Order of two Bloch levels at Γ in a simple cubic lattice with space group Pn3̄m

A particle in the infinite continuum has H = −∇² + V, with

V = −0.3 C₁ − 0.6 C₂
C₁ = cos 2x + cos 2y + cos 2z
C₂ = sin 2x sin 2y cos z + cyclic

Lengths are in units of a/2π and energies of (2πħ/a)²/2m, for a cube of side a. Reciprocal vectors G = (h, j, l) have integer entries, and |G|² = h² + j² + l².

At Bloch vector k = (0, 0, 0), sector A is odd under (x, y, z) → (−x, y + π, z + π), (z, y, x) and (x + π, −y, z + π). Sector B is even under (−y + π, −x + π, z) and (x, z, y), and odd under (−x, y + π, z + π). Bound their lowest levels, E_A and E_B, and Δ = E_B − E_A. “+ cyclic” adds the two images, under x → y → z → x, of all the terms before it in its sum.

Bounds are rounded outwards (lower ones down, upper ones up), and each term in a sum's upper bound is rounded up. Percentages and bounds on Δ come from the printed numbers.

Term by term V ≥ −(0.3×3 + 0.6×3) = −2.7, and subdividing the cell proves V ≥ v = −1.63.

Sector A has symmetrized waves of kinetic energy 1, 5, 5, …, of which seven are needed.

function | kinetic energy t | mean square
f₁ = sin x − sin z | 1 | 1
f₂ = cos 2x sin z − sin x cos 2z | 5 | 1/2
f₃ = sin x cos 2y − cos 2y sin z | 5 | 1/2
f₄ = sin 2x cos y cos z − cos x cos y sin 2z | 6 | 1/4
f₅ = sin 3x − sin 3z | 9 | 1
f₆ = cos 3x sin 2y cos z − cos x sin 2y cos 3z | 14 | 1/4
f₇ = cos 3x cos y sin 2z − sin 2x cos y cos 3z | 14 | 1/4

C₁f₁ = −(1/2) f₁ − f₂ + f₃ + (1/2) f₅
C₂f₁ = −(1/2) f₄ − (1/2) f₆ − (1/2) f₇
Vf₁ = 0.15 f₁ + 0.3 f₂ − 0.3 f₃ + 0.3 f₄ − 0.15 f₅ + 0.3 f₆ + 0.3 f₇

So f₁ has energy θ = 1 + 0.15 = 1.15, and squared couplings (after normalization) w₂ = 0.3²/2 = 0.045, w₃ = 0.3²/2 = 0.045, w₄ = 0.3²/4 = 0.0225, w₅ = 0.15² = 0.0225, w₆ = 0.3²/4 = 0.0225 and w₇ = 0.3²/4 = 0.0225. W = V − v is nonnegative with mean 1.78 in f₁, so Cauchy–Schwarz gives W ≥ |Wf₁⟩⟨Wf₁|/⟨f₁, Wf₁⟩ (Aronszajn). This rank-one term lifts the lowest level of −∇² + v from −0.63 to at least E, for any E between that and the next level, 3.37, at which Σ w/(t + v − E) ≤ 1.78²/(E + 0.63) − 1.78. At E = 1.097 the left side is 0.09/2.273 + 0.0225/3.273 + 0.0225/6.273 + 0.045/11.273 ≤ 0.0396 + 0.0069 + 0.0036 + 0.0040 = 0.0541 and the right is at least 0.0546, so E_A ≥ 1.097. V averages 0.15 in f₂, so f₁ + u f₂ has energy (1.15 + 0.3 u + 2.575 u²)/(1 + 0.5 u²), and u = −0.075 gives E_A ≤ 1.139.

Sector B starts at t = 1, 3, 5, …, of which six are needed.

function | t | mean square
g₁ = sin x + sin y + sin z | 1 | 3/2
g₂ = cos 2x sin y + cos 2x sin z + cyclic | 5 | 3/2
g₃ = sin 2x cos y cos z + cyclic | 6 | 3/8
g₄ = sin 3x + sin 3y + sin 3z | 9 | 3/2
g₅ = sin 2x sin 2y sin 2z | 12 | 1/8
g₆ = cos 3x sin 2y cos z + cos 3x cos y sin 2z + cyclic | 14 | 3/4

C₁g₁ = −(1/2) g₁ + g₂ + (1/2) g₄
C₂g₁ = g₃ + (3/2) g₅ − (1/2) g₆
Vg₁ = 0.15 g₁ − 0.3 g₂ − 0.6 g₃ − 0.15 g₄ − 0.9 g₅ + 0.3 g₆

Here θ = 1 + 0.15 = 1.15, and w₂ = 0.3² = 0.09, w₃ = 0.6²/4 = 0.09, w₄ = 0.15² = 0.0225, w₅ = 0.9²/12 = 0.0675 and w₆ = 0.3²/2 = 0.045. Now W has mean 1.78, and E = 1.072 lies between −0.63 and 1.37. The sum is 0.09/2.298 + 0.09/3.298 + 0.0225/6.298 + 0.0675/9.298 + 0.045/11.298 ≤ 0.0392 + 0.0273 + 0.0036 + 0.0073 + 0.0040 = 0.0814, against 1.78²/1.702 − 1.78 ≥ 0.0815, so E_B ≥ 1.072. V averages 0.15 in g₂, so g₁ + u g₂ has energy (1.15 − 0.6 u + 5.15 u²)/(1 + u²), and u = 0.075 gives E_B ≤ 1.128.

So far −0.067 ≤ Δ ≤ 0.031, which leaves the order open. Now let P project on a sector's n functions of least kinetic energy, listed above or not. Ritz's upper bound ignores the rest. Schur's lower bound keeps the couplings to them, but lowers V to −1.63 among them. Aronszajn's lowers W = V + 1.63 ≥ 0 to WP(PWP)⁻¹PW, and also bounds the second level, which Temple's inequality needs.

sector | n | Ritz (upper) | Schur | Aronszajn | Temple | (upper − best lower)/splitting | time
A | 1 | 1.150 | 1.095 | 1.097 | 1.068 | 239% | 4 ms
A | 4 | 1.128 | 1.112 | 1.112 | 1.097 | 72% | 4 ms
A | 11 | 1.1193 | 1.1149 | 1.1149 | 1.1069 | 20% | 5 ms
A | 25 | 1.1154086 | 1.1153998 | 1.1153998 | 1.1153545 | 0.040% | 6 ms
A | 56 | 1.11540059 | 1.11540033 | 1.11540033 | 1.11539807 | 0.0012% | 13 ms
B | 1 | 1.150 | 1.068 | 1.072 | −0.282 | 352% | 5 ms
B | 3 | 1.128 | 1.083 | 1.084 | 1.026 | 199% | 6 ms
B | 7 | 1.103 | 1.091 | 1.091 | 1.055 | 54% | 5 ms
B | 16 | 1.093292 | 1.093242 | 1.093242 | 1.092805 | 0.23% | 6 ms
B | 36 | 1.09324493 | 1.09324481 | 1.09324481 | 1.09324296 | 0.00054% | 10 ms

Hence −0.02215578 ≤ Δ ≤ −0.02215540, and B is lower. Among all the levels at this k (uncertified), E_A is shared by bands 6 and 7 and E_B is band 5.

First-order perturbation theory gives Δ = 0, missing the splitting. Second order gives 1.15 − 0.09/4 − 0.0225/5 − 0.0225/8 − 0.045/13 ≈ 1.11673 for A, which is provably too high, by about 6.0% of |Δ|. For B it gives 1.15 − 0.09/4 − 0.09/5 − 0.0225/8 − 0.0675/11 − 0.045/13 ≈ 1.09709, which is provably too high, by about 17% of |Δ|.

Against E_A ≈ 1.115400, at n = 11 the Ritz value, 1.119229, is 0.003829 too high and the Schur bound, 1.114900, is 0.000500 too low. The omitted part of the state has mean kinetic energy 14.03 and mean potential −0.2 (uncertified), where the bound assumes −1.63. Giving every omitted function the least of their kinetic energies, 14, makes the Schur bound 1.114887, which changes its error by under 5%. Using the floor −2.7 instead makes the Schur bound 1.114446, which multiplies its error by 1.9.